Is there a gap in a qubit chain with the moves 001 ↔ 100 and 011 ↔ 101?

Each site of an infinite chain has the states |0⟩, |1⟩, and H = Σhᵢ, where hᵢ acts on 3 consecutive sites as P₁ + P₂ + 2P₃, with orthogonal projectors on
P₁: 3|001⟩ − |100⟩
P₂: |011⟩ − 2|101⟩
P₃: the span of |010⟩, |111⟩
Bound Δ, the infimum of the positive spectrum over all finite defects and domain walls between zero-energy states.

All bounds are rounded outwards (lower ones down, upper ones up). The percentage width comes from the printed bounds, as does the percentage after “at least”, which is rounded down.

The moves conserve the count N(1). Up to period 3, the repeating pattern on which no term acts is 0.

Upper bounds. H maps a finite defect in such patterns only to other shapes and positions of it, and any positive level among these is at least Δ (z is the Bloch phase per step, tried at ±1). A search of hundreds of defects for low levels gave these examples:
- …000 1 000… only hops, in steps of 2. On it 10H = 30 − 3z − 3z⁻¹. At z = 1 this is 12/5.
- …000 11 000… reaches more than 1000 shapes. Keeping 3, 10, 40, 200, 1000 of them, always adding the narrowest neighbour (widths up to 4, 11, 41, 201, 1001), and minimizing ⟨H²⟩/⟨H⟩, which ignores zero modes, gives Δ ≤ 1.0998, 1.09102, 1.09102, 1.09102, 1.09102, the last at z = 1.

On 4 sites, h₁+h₂ splits the strings on which it acts into connected classes:
0001 0100: [[9,−3], [−3,21]]/10, characteristic polynomial 5x² − 15x + 9, eigenvalues (15 − 3√5)/10, (15 + 3√5)/10
0010 1000: [[29,−3], [−3,1]]/10, characteristic polynomial 5x² − 15x + 1, eigenvalues (15 − √205)/10, (15 + √205)/10
0011 0101 1001 1100: [[11,−4,−3,0], [−4,28,0,0], [−3,0,10,−3], [0,0,−3,1]]/10, characteristic polynomial 500x⁴ − 2500x³ + 3565x² − 1495x + 2, eigenvalues 0.00134, 0.772, 1.33, 2.89
0110 1010: [[1,−2], [−2,14]]/5, characteristic polynomial 5x² − 15x + 2, eigenvalues (15 − √185)/10, (15 + √185)/10
0111 1011 1101: [[11,−2,0], [−2,5,−2], [0,−2,4]]/5, characteristic polynomial 25x³ − 100x² + 111x − 32, eigenvalues 0.451, 1.22, 2.33
1110: 2
1111: 4

On 5 sites, h₁+h₂+h₃ has these lowest classes:
00001 00100 10000: [[9,−3,0], [−3,30,−3], [0,−3,1]]/10, characteristic polynomial 100x³ − 400x² + 291x − 18, eigenvalues 0.0681, 0.860, 3.07
00011 00101 01001 01100 10001 10100: [[11,−4,−3,0,0,0], [−4,37,0,0,−3,0], [−3,0,30,−3,0,0], [0,0,−3,3,0,−4], [0,−3,0,0,10,−3], [0,0,0,−4,−3,29]]/10, eigenvalues 0.204, 0.910, 1.02, 2.98, …
00110 01010 10010 11000: [[11,−4,−3,0], [−4,48,0,0], [−3,0,30,−3], [0,0,−3,1]]/10, characteristic polynomial 500x⁴ − 4500x³ + 11765x² − 8335x + 516, eigenvalues 0.0683, 1.01, 3.07, 4.84
00111 01011 01101 10011 10101 11001 11100: [[31,−4,0,−3,0,0,0], [−4,30,−4,0,0,0,0], [0,−4,10,0,−4,0,0], [−3,0,0,12,−4,−3,0], [0,0,−4,−4,36,0,0], [0,0,0,−3,0,10,−3], [0,0,0,0,0,−3,21]]/10, eigenvalues 0.700, 0.868, 1.31, 2.18, …
01110 10110 11010: [[11,−2,0], [−2,5,−2], [0,−2,14]]/5, characteristic polynomial 25x³ − 150x² + 271x − 134, eigenvalues 0.805, 2.30, 2.90
01111 10111 11011 11101: [[21,−2,0,0], [−2,15,−2,0], [0,−2,5,−2], [0,0,−2,14]]/5, characteristic polynomial (x − 3)(25x³ − 200x² + 457x − 258), eigenvalues 0.842, 2.83, 3, 4.33

A short certificate, checked exactly, is M = 0.08{h₁,h₂} + 0.21{h₂,h₃} + 0.71{h₃,h₄} + 0.55{h₁,h₃} + 0.45{h₂,h₄} + {h₁,h₄} + ΣᵢΣ_P aᵢ(P) g(P) Pᵢ ≥ 0, where h = Σg(P) P:
projector | g | a₁, a₂, a₃, a₄ | g − Σa
P₁ | 1 | 0.05, 0.13, 0.03, 0.12 | 0.67
P₂ | 1 | 0.35, 0.05, 0.03, −0.1 | 0.67
P₃ | 2 | 0.15, 0.4, 1, −0.22 | 0.67
The anticommutators have total weight 1 at each distance up to 3, as in H², and farther terms commute and have products ≥ 0. So the translates of M add up to at most H² − 0.67H, and Δ ≥ 0.67.

Lower bounds. Let εₘ be the least nonzero level of m consecutive terms with open ends. Terms more than 2 apart commute, so their products are ≥ 0, and ‖h‖ ≤ 2. Squaring the block and adding its translates, as Knabe did, then gives Δ ≥ (mεₘ − 2² × 2)/(m − 2), which no length below makes positive. More flexibly, a semidefinite program makes Σᵢⱼhᵢhⱼ/(m − |i − j|) − γΣhᵢ/m + Y⊗1 − 1⊗Y ≥ 0 on the block, where Y acts on the excited states of m − 1 terms, within each class of strings that they connect. Over all translates Y cancels and only distant products are missing, so H² ≥ γH and Δ ≥ γ.
m | largest matrix | εₘ ≥ | in the class of | unknowns in Y | γ | seconds
3 | 7 | 0.0681 | 00001 | 27 | 0.543 | 0.04
4 | 13 | 0.0683 | 000011 | 86 | 1.008 | 0.07
5 | 24 | 0.0689 | 0000001 | 290 | 1.0825 | 0.1
6 | 46 | 0.0689 | 00000010 | 1023 | 1.0892 | 0.4
7 | 86 | 0.0689 | 000000001 | 3723 | 1.09086 | 7
8 | 166 | 0.0689 | 0000000010 | – | not run | 0.06
9 | 314 | 0.0689 | 00000000001 | – | not run | 0.2

What mattered at m = 6. Each version of that inequality is limited by a worst block state (uncertified), whose products at distance 0, 1, … add up to about the best γ, in units of its energy. With Y = 0 it has 66, 33, 1, <1, ≈0, ≈0% of its energy on successive terms, whereas Y forces equal shares.
version | % of its energy in the leading parts of h | products by distance | γ
Y = 0 | P₁: 67, P₃: 33 | 1.335, −1.462, −0.068, ≈0, ≈0, ≈0 | none
no products beyond distance 2 | P₁: 71, P₃: 18, P₂: 11 | 1.179, −0.115, −0.311 | 0.752
full | P₁: 79, P₂: 12, P₃: 9 | 1.085, 0.005, −0.244, 0.192, 0.050, 0.002 | 1.0892

So 1.09086 ≤ Δ ≤ 1.09102, a width of 0.015% of the upper bound. The level ε₉ ≤ 0.0690, with 68, 31, 1, <1, ≈0, ≈0, ≈0, ≈0, ≈0% of its energy on successive terms, lies at least 93% below Δ: the ends put it inside the bulk gap.